Ground-state bootstrap of an anharmonic well in a magnetic field

A spinless particle of unit mass and charge moves in ℝ², with ħ = 1, in a uniform field B = 3 across the plane. H = ½(p − A)² + V, with A = ½B(−y, x) and
  V = 0.25x⁴ + 0.5y² + 0.5y⁴ − 0.5x²y².
Bound the ground energy E₀ on both sides.

Bounds, including those on V and trial energies, are rounded outwards (lower ones down, upper ones up). Widths, growth factors and percentages come from the printed numbers, and keep two significant digits.

Expanded,
  H = 0.5p_x² + 0.5p_y² − 1.5xp_y + 1.5yp_x + 0.25x⁴ − 0.5x²y² + 0.5y⁴ + 1.125x² + 1.625y².
Means are averaged over the symmetries (x, y) → (−x, −y); y → −y with complex conjugation. The equations of motion are
  i[H, x] = p_x + 1.5y
  i[H, y] = p_y − 1.5x
  i[H, p_x] = 1.5p_y − x³ + xy² − 2.25x
  i[H, p_y] = −1.5p_x + x²y − 2y³ − 3.25y
and stationarity gives
  O = xy: ⟨xp_y⟩ + ⟨yp_x⟩ − 1.5⟨x²⟩ + 1.5⟨y²⟩ = 0
  O = xp_x: ⟨p_x²⟩ + 1.5⟨xp_y⟩ + 1.5⟨yp_x⟩ − ⟨x⁴⟩ + ⟨x²y²⟩ − 2.25⟨x²⟩ = 0
  O = yp_y: ⟨p_y²⟩ − 1.5⟨xp_y⟩ − 1.5⟨yp_x⟩ + ⟨x²y²⟩ − 2⟨y⁴⟩ − 3.25⟨y²⟩ = 0
No operator lowers the ground energy, so ⟨O†[H, O]⟩ ≥ 0:
  O = x − iy: −⟨xp_y⟩ + ⟨yp_x⟩ + 1.5⟨x²⟩ + 1.5⟨y²⟩ + 1 ≥ 0
  O = p_x + ip_y: −1.5⟨p_x²⟩ − 1.5⟨p_y²⟩ + ⟨x³p_y⟩ + ⟨x²yp_x⟩ − ⟨xy²p_y⟩ − 2⟨y³p_x⟩ + 2.25⟨xp_y⟩ − 3.25⟨yp_x⟩ + ⟨x²⟩ + 2.5⟨y²⟩ + 2.75 ≥ 0
  O = p_x − ip_y: 1.5⟨p_x²⟩ + 1.5⟨p_y²⟩ − ⟨x³p_y⟩ − ⟨x²yp_x⟩ + ⟨xy²p_y⟩ + 2⟨y³p_x⟩ − 2.25⟨xp_y⟩ + 3.25⟨yp_x⟩ + ⟨x²⟩ + 2.5⟨y²⟩ + 2.75 ≥ 0
  O = p_x − ix: −⟨p_x²⟩ + 1.5⟨xp_y⟩ − 1.5⟨yp_x⟩ − ⟨x⁴⟩ + ⟨x²y²⟩ − 0.75⟨x²⟩ − 0.5⟨y²⟩ + 1.625 ≥ 0
  O = p_y − iy: −⟨p_y²⟩ + 1.5⟨xp_y⟩ − 1.5⟨yp_x⟩ + ⟨x²y²⟩ − 2⟨y⁴⟩ − 0.5⟨x²⟩ − 0.25⟨y²⟩ + 2.125 ≥ 0
Products of x and p are Weyl-ordered.

The lowest Landau level and V ≥ −0.001, which a sum of squares proves, give E₀ ≥ 1.499. With mixed moments, H equals 1.64 + Σ v†Gv, where the positive pivots of G's Gaussian elimination show that it is a sum of squares:
  v = (y², x², 1), G = [0.5, −0.25, 0.003; −0.25, 0.25, −0.059; 0.003, −0.059, 0.0311], pivots ≈ 0.50, 0.13, 0.0046
    v†Gv = 0.25x⁴ − 0.5x²y² + 0.5y⁴ − 0.118x² + 0.006y² + 0.0311
  v = (p_y, ip_x, iy, x), G = [0.5, −0.4485, −0.8918, −0.75; −0.4485, 0.5, 0.75, 0.7793; −0.8918, 0.75, 1.619, 1.283; −0.75, 0.7793, 1.283, 1.243], pivots ≈ 0.50, 0.098, 0.0029, 0.0018
    v†Gv = 0.5p_x² + 0.5p_y² − 1.5xp_y + 1.5yp_x + 1.243x² + 1.619y² − 1.6711
So E₀ ≥ 1.64.

By themselves, squares O†O with O above weight 2 add nothing, since their leading terms can't cancel. They count in the rows that impose both ⟨O†O⟩ ≥ 0 and ⟨O†[H, O]⟩ ≥ 0. The weights are 1 for x and y and 2 for each momentum. The table has the least and greatest ⟨H⟩ that the constraints allow, for all O up to a weight, from exactly checked semidefinite duals. The width between them is relative to E₀ − min V ≈ 1.76.

constraints | free moments | lower | upper | width | seconds
squares only | 9 | 1.64 | none | — | 0.02
both, weight 2 | 7 | 1.64 | 2.20 | 0.32 | 0.04
both, weight 3 | 15 | 1.7586 | 1.797 | 0.022 | 0.09
both, weight 4 | 24 | 1.760140 | 1.76064 | 2.8×10⁻⁴ | 0.2
both, weight 5 | 39 | 1.76015875 | 1.7601619 | 1.8×10⁻⁶ | 0.6
both, weight 6 | 55 | 1.76015887 | 1.76015889 | 1.1×10⁻⁸ | 2

A trial state with 46 oscillator states a mode gives E₀ ≤ 1.76015889. With constraints left out at weight 4, each bound's distance from the opposite end of the best interval, [1.76015887, 1.76015889], grows by the factor in brackets:

restriction | lower | upper
momenta appear in no product | 1.748 (×640) | 2.19 (×890)
no product of two momenta | 1.75998 (×9.5) | 1.76092 (×1.6)
no O above weight 2 mixes variables | 1.7565 (×190) | 1.794 (×70)
⟨O†[H, O]⟩ ≥ 0 only to weight 3, stationarity kept | 1.7586 (×83) | 1.797 (×77)
⟨O†O⟩ only to weight 3 | 1.75932 (×44) | 1.7671 (×14)

With ⟨H⟩ at most the trial state's energy, the constraints bound other means, beside uncertified values.

mean of | certified at weight 4 | an optimum with squares only
L = xp_y − yp_x | [0.06055, 0.06107] | 0.12
x² + y² | [0.57529, 0.57566] | 0.68
x² − y² | [0.13587, 0.13622] | 0.23
(x² + y²)² | [0.66451, 0.66514] | 0.46

The trial states (x + iy)ᵐ exp(−(x² + y²)/4v) have energies
  m = 0: 0.25/v + 2.75v + 1.75v² ≤ 1.795 at v = 0.26
  m = 1: 0.5/v − 1.5 + 5.5v + 5.25v² ≤ 2.204 at v = 0.25
At B = 0, weight 4 and a trial state put the ground energy in [1.036542, 1.036594], so the diamagnetic shift is in [0.7235648, 0.7236169]. Keeping the zero-field state adds B²⟨x² + y²⟩/8 ≈ 0.955, which is 32% above the shift's upper bound. In other fields, at weight 4:

B | E₀ | ⟨xp_y − yp_x⟩
1.5 | [1.24660, 1.24725] | [0.0354, 0.0372]
4.5 | [2.40845, 2.40891] | [0.0769, 0.0811]
6 | [3.10880, 3.10918] | [0.0918, 0.0972]